The transverse-field Ising model on a polyhedron of 8 triangles, 2 quadrilaterals and 2 pentagons, at Γ = 1

With Pauli matrices on 11 sites, H = C − Γ Σ Xᵢ and C = Σ J ZᵢZⱼ over 21 bonds:
J = 1 on 1–8, 2–3, 2–7, 4–5, 5–6, 7–11, 8–10, 9–11
J = −1 on 1–2, 1–7, 2–4, 3–4, 3–5, 4–10, 5–7, 6–7, 6–11, 7–8, 8–9, 9–10, 10–11
Bound the lowest energy E₀.

Bounds are rounded outwards (lower ones down, upper ones up), and the values g(b) are rounded down before they are summed. Errors come from the printed bounds.

C is least, −13, in 2 configurations, such as {3,5,7,8,9} down, which frustrates 1–7, 3–4, 6–7, 9–10. So −13 − 11×1 = −24 ≤ E₀ ≤ −13. Give each site half of its bonds' energy, of size at most ½Σ|J|. Xᵢ anticommutes with that, so E₀ ≥ −4×√(1² + 1.5²) − 6×√(1² + 2²) − √(1² + 3²) ≥ −23.790. That ignores frustration. Sharing out only 0.4C, and bounding the rest by C's minimum, E₀ ≥ −0.6×13 − 4×√(1² + 0.6²) − 6×√(1² + 0.8²) − √(1² + 1.2²) ≥ −21.711.

No off-diagonal element is positive, so E₀ ≥ min Hψ/ψ over configurations, for any ψ > 0 (Barta). Take ψ = r^(C/2) with r = 0.716. If flipping site i raises C by 2bᵢ, then Hψ/ψ = Σ g(bᵢ) with g(b) = −b/2 − 0.716ᵇ, which is at least −3.135 at b = 6, −2.263 at 4, −1.868 at 3, −1.513 at 2, −1.216 at 1, −1 at 0, −0.897 at −1, −0.951 at −2, −1.225 at −3, −1.805 at −4, −4.423 at −6. The worst configuration at each value of C:
C | configurations | down spins of the worst | Hψ/ψ
−13 | 2 | {3,5,7,8,9} | 4g(4) + 3g(2) + 4g(1) ≥ −18.455
−11 | 8 | {3,5,7,8} | 3g(4) + 4g(2) + 3g(1) + g(−1) ≥ −17.386
−9 | 28 | {1,3,5,7,8} | 3g(4) + 3g(2) + 2g(1) + g(0) + 2g(−1) ≥ −16.554
−7 | 104 | {1,3,5,6,7,8} | g(6) + g(4) + 3g(2) + g(1) + 2g(0) + 3g(−1) ≥ −15.844
−5 | 256 | {3,5,7,9} | 3g(4) + g(2) + 2g(1) + 2g(0) + 2g(−1) + g(−4) ≥ −16.333
−3 | 360 | {4,5,7,8,9} | 2g(4) + g(2) + 3g(1) + 3g(0) + g(−3) + g(−4) ≥ −15.717
−1 | 332 | {1,4,5,7,8,9} | 2g(4) + g(2) + 2g(1) + 2g(0) + g(−1) + g(−2) + g(−3) + g(−4) ≥ −15.349
1 | 304 | {1,5,8} | 2g(4) + g(3) + 2g(0) + 2g(−1) + 2g(−2) + g(−3) + g(−4) ≥ −15.12
3 | 284 | {1,3,5,6,8,9} | 2g(2) + 2g(1) + 4g(0) + 2g(−3) + g(−6) ≥ −16.331
5 | 184 | {1,3,5,6,8} | g(4) + g(2) + g(1) + 2g(0) + g(−1) + 2g(−2) + 2g(−3) + g(−6) ≥ −16.664
7 | 84 | {1,5,6,8} | 2g(4) + 2g(−1) + 4g(−2) + 2g(−3) + g(−6) ≥ −16.997
9 | 40 | {1,3,4,5,6,8} | g(3) + g(2) + g(−1) + 5g(−2) + 2g(−3) + g(−6) ≥ −15.906
11 | 32 | {2,3,7,9} | g(4) + g(0) + 2g(−1) + g(−2) + 2g(−3) + 4g(−4) ≥ −15.678
13 | 24 | {1,4,5,6,8,9} | g(1) + 3g(0) + 3g(−3) + 3g(−4) + g(−6) ≥ −17.729
15 | 4 | {1,4,5,6,8} | g(2) + g(−1) + 2g(−2) + 3g(−3) + 3g(−4) + g(−6) ≥ −17.825
19 | 2 | {1,4,5,6,8,10} | 2g(−2) + 4g(−3) + 4g(−4) + g(−6) ≥ −18.445
So Barta's bound is E₀ ≥ −18.455.

The eigenvector certifies −16.01237 ≤ E₀ ≤ −16.01236. It has mean X ≈ 0.53, and weight ≈ 0.36 on the 2 minima of C. Optimized Barta and Rayleigh bounds, with sizes counted after symmetry, and errors from that upper end relative to the 3.01236 that it gains below −13:
  log ψ ∝ C (1 parameter): −18.453 (81%) and −15.370 (21%)
  a weight per bond (11 parameters): −16.974 (32%) and −15.721 (9.7%)
  + ZᵢZⱼ at distance 2 (27 parameters, 0.1 s): −16.336 (11%) and −15.947 (2.2%)
  + all ZᵢZⱼ (30 parameters): −16.313 (10%) and −15.955 (1.9%)
  + any function of each bᵢ (42 parameters, 0.5 s): −16.138 (4.2%) and −15.983 (0.97%)
Minimizing ⟨H⟩ subject only to ⟨O†O⟩ ≥ 0 needs no enumeration. It gives −16.508 (16%; 96 moments) with O spanned by 1 and single Paulis, −16.508 (16%; 264 moments) with bond ZZ too and −16.055 (1.4%; 2062 moments, 3 s) with all bond strings.

The two simple lower bounds at other fields, each retuned, with wC shared out among the sites and the rest bounded by C's minimum:
Γ | w | anticommutation ≥ | r | Barta ≥ | E₀ ≤
0.25 | 0.1 | −15.18 | 0.53 | −13.82 | −13.20
3 | 1 | −39.30 | 0.8627 | −36.70 | −34.53
10 | 1 | −112.08 | 0.9526 | −111.28 | −110.49